One hole at infinite repulsion on a graph of seven sites and eleven bonds

Six electrons, at most one to a site, move with the hopping T for each spin, whose one-particle matrix is also called T. For this Hamiltonian H, enclose the lowest eigenvalue E₀, and compare it with the fully polarized states, for
  (a) T = (c₁†c₂ + c₂†c₃ + c₂†c₄ + c₂†c₅ + c₂†c₆ + c₂†c₇ + c₃†c₇ + c₄†c₇ + c₅†c₆ + c₅†c₇ + c₆†c₇ + h.c.)
  (b) T = −(2c₁†c₂ + c₂†c₃ + c₂†c₄ + c₂†c₅ + c₂†c₆ + c₂†c₇ + c₃†c₇ + c₄†c₇ + c₅†c₆ + c₅†c₇ + c₆†c₇ + h.c.)
  (c) T = −(3c₁†c₂ + 3c₂†c₃ + c₂†c₄ + c₂†c₅ + c₂†c₆ + 3c₂†c₇ + 2c₃†c₇ + 2c₄†c₇ + c₅†c₆ + 2c₅†c₇ + 2c₆†c₇ + h.c.)
  (d) T = −(c₁†c₂ + c₂†c₃ + c₂†c₄ + 2c₂†c₅ + 2c₂†c₆ + c₂†c₇ + c₃†c₇ + c₄†c₇ + 2c₅†c₆ + c₅†c₇ + c₆†c₇ + h.c.)

Bounds are rounded outwards (lower ones down, upper ones up). Percentages come from the rounded numbers as printed.

(a) Split a state by the hole's site. Each hop maps one part unitarily onto another, so by Cauchy–Schwarz the energy is at least that of one particle whose amplitudes are the parts' norms, with every hopping negative (Nagaoka). For a positive vector, the least ratio of image to vector bounds that matrix from below. The negative hoppings map (6, 21, 11, 11, 15, 15, 20) to (−21, −78, −41, −41, −56, −56, −73), so E₀ ≥ −56/15 ≥ −3.7334.

Among polarized electrons the hole moves with −T. Here −T already has only negative hoppings, so a polarized state is a ground state. The amplitudes (1, 4, 2, 2, 3, 3, 4) go to (−4, −15, −8, −8, −11, −11, −14), and ⟨H⟩ = −218/59 ≤ −3.6949.

Hence −3.7334 ≤ E₀ ≤ −3.6949, a gap of 1.0% of the trial energy's depth below the spectrum's mean (at 0). Numerically (uncertified) E₀ ≈ −3.7009, so the lower bound has 84% of the slack.

(b) The negative hoppings map (5, 10, 5, 5, 6, 6, 8) to (−20, −40, −18, −18, −24, −24, −32), so E₀ ≥ −4.

For the hole's amplitudes x in a polarized state, xᵀ(3 − T)x = (1/3)(3x₁ + 2x₂)² + (1/3)(x₂ + 3x₃ + x₇)² + (1/3)(x₂ + 3x₄ + x₇)² + (1/9)(3x₂ + 3x₅ + 3x₆ + x₇)² + (2/9)(3x₅ + x₇)² + (2/9)(3x₆ + x₇)² + (16/9)x₇², so no polarized state lies below −3.

Pair the electrons instead, in singlets (i,j) = (c†ᵢ↑c†ⱼ↓ + c†ⱼ↑c†ᵢ↓)/√2, and add up one pairing for each site of the hole:
hole | singlets | amplitude a
1 | (2,3)(4,7)(5,6) | 5
2 | (1,3)(4,7)(5,6) | 7
3 | (1,2)(4,7)(5,6) | 2
4 | (1,3)(2,7)(5,6) | 3
5 | (1,3)(2,6)(4,7) | 3
6 | (1,3)(2,5)(4,7) | 3
7 | (1,3)(2,4)(5,6) | 2
A hop moves one end of a singlet, and each loop of 2k sites by which two pairings differ gives their overlap a factor (−½)ᵏ⁻¹. The hops have the overlaps 1 on 1–2, 2–3, 2–4, 2–5, 2–6, 2–7, 4–7, 5–6; −1/2 on 3–7, 5–7, 6–7. So ⟨H⟩ = −2Σ |Tᵢⱼ|·overlap·aᵢaⱼ/Σ aᵢ² = −2(70 + 14 + 21 + 21 + 21 + 14 − 2 + 6 + 9 − 3 − 3)/109 = −336/109 ≤ −3.0825, and no ground state is fully polarized.

Hence −4 ≤ E₀ ≤ −3.0825, a gap of 30% of the trial energy's depth below the spectrum's mean (at 0). Numerically E₀ ≈ −3.2113, so the lower bound has 86% of the slack.

(c) The negative hoppings map (9, 22, 15, 9, 10, 10, 21) to (−66, −164, −108, −64, −74, −74, −154), so E₀ ≥ −82/11 ≥ −7.4546.

For the hole's amplitudes x in a polarized state, xᵀ(5 − T)x = (1/5)(5x₁ + 3x₂)² + (1/5)(3x₂ + 5x₃ + 2x₇)² + (1/5)(x₂ + 5x₄ + 2x₇)² + (1/5)(x₂ + 5x₅ + x₆ + 2x₇)² + (1/25)(5x₂ + 4x₆ + 5x₇)² + (2/5)(x₆ + 2x₇)² + (94/25)x₆², so no polarized state lies below −5.

Pair the electrons instead:
hole | singlets | amplitude a
1 | (2,5)(3,7)(4,6) | 2
2 | (1,5)(3,7)(4,6) | 5
3 | (1,5)(2,7)(4,6) | 4
4 | (1,5)(2,7)(3,6) | −1
5 | (1,3)(2,7)(4,6) | −1
6 | (1,5)(2,7)(3,4) | −1
7 | (1,5)(2,3)(4,6) | 4
The hops have the overlaps 1 on 1–2, 2–3, 2–7, 3–7; −1/2 on 2–4, 2–5, 2–6, 4–7, 5–6, 5–7, 6–7. So ⟨H⟩ = −2(30 + 60 + 5/2 + 5/2 + 5/2 + 60 + 32 + 4 − 1/2 + 4 + 4)/64 = −201/32 ≤ −6.2812, and no ground state is fully polarized.

Hence −7.4546 ≤ E₀ ≤ −6.2812, a gap of 19% of the trial energy's depth below the spectrum's mean (at 0). Numerically E₀ ≈ −6.4674, so the lower bound has 84% of the slack.

(d) The negative hoppings map (3, 15, 5, 5, 13, 13, 10) to (−15, −75, −25, −25, −66, −66, −51), so E₀ ≥ −51/10 = −5.1.

For the hole's amplitudes x in a polarized state, xᵀ(3 − T)x = (1/3)(3x₁ + x₂)² + (1/3)(x₂ + 3x₃ + x₇)² + (1/3)(x₂ + 3x₄ + x₇)² + (1/3)(2x₂ + 3x₅ + 2x₆ + x₇)² + (1/6)(2x₂ + 2x₆ − x₇)² + (1/9)(3x₆ + 2x₇)² + (25/18)x₇², so no polarized state lies below −3.

Pair the electrons instead:
hole | singlets | amplitude a
1 | (2,3)(4,7)(5,6) | 2
2 | (1,3)(4,7)(5,6) | 7
3 | (1,2)(4,7)(5,6) | 2
4 | (1,3)(2,7)(5,6) | 2
5 | (1,3)(2,6)(4,7) | 6
6 | (1,3)(2,5)(4,7) | 6
7 | (1,4)(2,3)(5,6) | −1
The hops have the overlaps 1 on 1–2, 2–3, 2–4, 2–5, 2–6, 5–6; −1/2 on 2–7, 3–7, 4–7; 1/4 on 5–7, 6–7. So ⟨H⟩ = −2(14 + 14 + 14 + 84 + 84 + 7/2 + 1 + 1 + 72 − 3/2 − 3/2)/134 = −569/134 ≤ −4.2462, and no ground state is fully polarized.

Hence −5.1 ≤ E₀ ≤ −4.2462, a gap of 20% of the trial energy's depth below the spectrum's mean (at 0). Numerically E₀ ≈ −4.2698, so the lower bound has 97% of the slack.